A sum of squares for the XY model on a triangle

Each site has a spin ½ with Pauli matrices X, Y, Z, and a string is a product of these. Enclose the lowest eigenvalue E₀ of
  (a) H = −X₁X₂ − X₁X₃ − X₂X₃ − Y₁Y₂ − Y₁Y₃ − Y₂Y₃
  (b) H = −4X₁X₂ − 2X₁X₃ − 4X₂X₃ − 4Y₁Y₂ − Y₁Y₃ − Y₂Y₃

Bounds are rounded outwards (lower ones down, upper ones up). Unless stated otherwise, percentages come from the rounded numbers as printed.

(a) Giving each term its own lowest eigenvalue, E₀ ≥ −6. The aim is to write the energy as a constant plus squares A†A, whose means cannot be negative. H is unchanged by the site permutations (1 2 3) and (1 2). Average the ground state over the group that these generate, and write ≃ between operators that then have equal means. Then H ≃ −3X₁X₂ − 3Y₁Y₂. In A†A, two strings with real coefficients leave a cross term only if they commute, and a relative factor i reverses that. Take
  A₁ = X₂X₃ − Y₁Y₂ − 2iY₁Z₂X₃ + iY₁X₂Z₃ − iZ₁X₂Y₃
    A₁†A₁ = 8 − 4Y₁Y₂ + 2Y₁Y₃ + 2Z₁Z₃ − 4X₂X₃ − 2Z₂Z₃ − 4Y₂Y₃ − 2X₁X₃ ≃ 8 − 6Y₁Y₂ − 6X₁X₂
Let W = A₁†A₁, and compare it with the energy term by term:
operator | coefficient in W | in 2H
X₁X₂ | −6 | −6
Y₁Y₂ | −6 | −6
1 | 8 | 0
So 2H ≃ W − 8. As ⟨W⟩ ≥ 0, E₀ ≥ −4.

For an upper bound, take the state (unnormalized, with Z = 1 on ↑):
  |↑↓↓⟩ + |↓↑↓⟩ + |↓↓↑⟩ on sites 1, 2 and 3, with ⟨X₁X₂⟩ = ⟨X₁X₃⟩ = ⟨Y₁Y₂⟩ = ⟨Y₁Y₃⟩ = ⟨X₂X₃⟩ = ⟨Y₂Y₃⟩ = 2/3
This gives ⟨H⟩ = −2/3 − 2/3 − 2/3 − 2/3 − 2/3 − 2/3 = −4. The bounds meet, so E₀ = −4.

(b) Term by term, E₀ ≥ −16. Take
  A₁ = 2Y₁Y₂ − 5Y₁Y₃ − 8iZ₁X₂Y₃ + 5iX₁Z₂Y₃ − 4Z₂Z₃
    A₁†A₁ = 134 − 20Y₂Y₃ − 80X₁X₂ − 50Z₁Z₂ − 80Y₁Y₂ − 40X₁X₃
  A₂ = 8Z₁X₂ − 10Z₁X₃ − 5Z₂X₃ + 2X₁Z₃
    A₂² = 193 − 160X₂X₃ + 100Z₁Z₂ − 40Y₁Y₃
Let W = 2A₁†A₁ + A₂²:
operator | in W | in 40H
X₁X₂ | 2·(−80) = −160 | −160
X₁X₃ | 2·(−40) = −80 | −80
X₂X₃ | −160 | −160
Y₁Y₂ | 2·(−80) = −160 | −160
Y₁Y₃ | −40 | −40
Y₂Y₃ | 2·(−20) = −40 | −40
Z₁Z₂ | 2·(−50) + 100 = 0 | 0
1 | 2·134 + 193 = 461 | 0
So 40H = W − 461. Thus E₀ ≥ −11.525.

For an upper bound, take the state:
  2|↑↑↓⟩ + 3|↑↓↑⟩ + 3|↓↑↑⟩ + |↓↓↓⟩ on sites 1, 2 and 3, with ⟨X₁X₂⟩ = 22/23, ⟨X₁X₃⟩ = ⟨X₂X₃⟩ = 18/23, ⟨Y₁Y₂⟩ = 14/23, ⟨Y₁Y₃⟩ = ⟨Y₂Y₃⟩ = 6/23
This gives ⟨H⟩ = −4·(22/23) − 2·(18/23) − 4·(18/23) − 4·(14/23) − 6/23 − 6/23 = −264/23 ≤ −11.4782.

Hence −11.525 ≤ E₀ ≤ −11.4782, a gap of 0.41% of the trial energy's depth below the spectrum's mean (at 0). Numerically (uncertified) E₀ ≈ −11.4882, so the lower bound has 79% of the slack. Of the unrounded lower bound's slack in the ground state, in shares rounded to add up, the squares in turn hold 70%, 30%.